Partition function of an Ising spin glass on the complete bipartite graph K(4,6)

Spins σ = ±1 on sites a to j have H = −ΣJσσ′ over 24 bonds.
J = 1: ah, aj, be, bf, bg, bi, bj, cg, ch, cj, de, dg, dh, dj
J = −1: ae, af, ag, ai, bh, ce, cf, ci, df, di
Bound ln Z at kT = 2.

Bounds are rounded outwards (lower ones down, upper ones up), and the gaps between them come from the printed numbers.

As a trial state, keep only the tree af, ah, ai, be, bg, bi, ch, dh, dj. Correlations multiply along it, with t = tanh(1/2) = 0.4621, so the other bonds' J⟨σσ⟩ are: ae via ib, t³; ag via ib, t³; aj via hd, t³; bf via ia, t³; bh via ia, t³; bj via iahd, −t⁵; ce via haib, t⁵; cf via ha, t³; cg via haib, −t⁵; ci via ha, t³; cj via hd, t³; de via haib, −t⁵; df via ha, t³; dg via haib, −t⁵; di via ha, t³. Gibbs–Bogoliubov adds (10t³ − 3t⁵)/T to 10 ln 2 + 9 ln cosh(1/2), so ln Z ≥ 8.474. Retuning the tree's correlations gives 9.784, with ah moving most, to 0.99.

If a random tree contains each bond with probability ρ, then H is the mean of tree models with couplings J/ρ, and convexity bounds ln Z from above. With the three trees
ae, ai, bg, bh, ce, ch, cj, df, dj
af, bj, ce, cf, cg, cj, dg, dh, di
ag, ah, aj, be, bf, bg, bi, ci, de
equally likely, ln Z ≤ 10 ln 2 + 7 ln cosh(3/2) + 2 ln cosh(3/4) ≤ 13.437. Over all 221,184 spanning trees, ρ is the effective resistance: 3/8 on every bond. That gives 13.298.

Any n sites can hold Σρ ≤ n − 1, and within that limit the best ρ evens out |J|/ρ. The densest part is the whole graph, with Σ|J| = 24 for nine tree bonds. So ln Z ≤ 10 ln 2 + 9 ln cosh(4/3) ≤ 13.298, whatever the signs.

Splitting Z by the relative signs of some spins merges them into one, which feels the sum of their fields. Each line bounds one branch's ln Z with its own best ρ, after any constant ΣJσσ′/T among the merged spins.
b = d: field 2e + 2g + 2j; 9 ln 2 + 5 ln cosh(6/5) + 3 ln cosh(1) ≤ 10.5082
b = −d: field 2f − 2h + 2i; 9 ln 2 + 5 ln cosh(6/5) + 3 ln cosh(1) ≤ 10.5082
b = d = a: field e − f + g + h − i + 3j; 8 ln 2 + ln cosh(3/2) + 6 ln cosh(11/12) ≤ 8.632
b = d = −a: field 3e + f + 3g − h + i + j; 8 ln 2 + 2 ln cosh(3/2) + 5 ln cosh(1) ≤ 9.425
b = −d = a: field −e + f − g − h + i + j; 8 ln 2 + 7 ln cosh(6/7) ≤ 7.853
b = −d = −a: field e + 3f + g − 3h + 3i − j; 8 ln 2 + 4 ln cosh(3/2) + 3 ln cosh(1) ≤ 10.269
b = d = a = c: field −2f + 2g + 2h − 2i + 4j; 7 ln 2 + ln cosh(2) + 4 ln cosh(1) ≤ 7.9122
b = d = a = −c: field 2e + 2j; 7 ln 2 + 2 ln cosh(1) ≤ 5.7196
b = d = −a = c: field 2e + 4g + 2j; 7 ln 2 + ln cosh(2) + 2 ln cosh(1) ≤ 7.0446
b = d = −a = −c: field 4e + 2f + 2g − 2h + 2i; 7 ln 2 + ln cosh(2) + 4 ln cosh(1) ≤ 7.9122
b = −d = a = c: field −2e + 2j; 7 ln 2 + 2 ln cosh(1) ≤ 5.7196
b = −d = a = −c: field 2f − 2g − 2h + 2i; 7 ln 2 + 4 ln cosh(1) ≤ 6.5872
b = −d = −a = c: field 2f + 2g − 2h + 2i; 7 ln 2 + 4 ln cosh(1) ≤ 6.5872
b = −d = −a = −c: field 2e + 4f − 4h + 4i − 2j; 7 ln 2 + 3 ln cosh(2) + 2 ln cosh(1) ≤ 9.6947
The table sums Z over the branches, giving each its own retuned tree for the lower bound. The spins are picked greedily for the upper bound, in an untimed search. Gaps are relative to ln Z − 10 ln 2, which by enumeration is 3.192.
spins merged | ln Z ≥ | ln Z ≤ | gap | time
bd | 9.944 | 11.202 | 39% | 0.09 s
bda | 10.041 | 10.808 | 24% | 0.1 s
bdac | 10.122 | 10.123 | 0.031% | 0.02 s

Of 90 rings of 4 bonds, 40 are frustrated. Enumeration gives the levels −16 (×4), −12 (×16), −8 (×80), −4 (×240), … and ln Z = 10.123. Bethe's choice ρ = 1 gives 9.814, which the bounds already show to be too low. At other temperatures, without branching, ln Z is bounded as follows.
T | tree ≥ | exact | reweighted ≤
8 | 7.00 | 7.12 | 7.43
4 | 7.27 | 7.71 | 8.80
1 | 17.42 | 17.46 | 24.74
1/2 | 33.38 | 33.39 | 48.70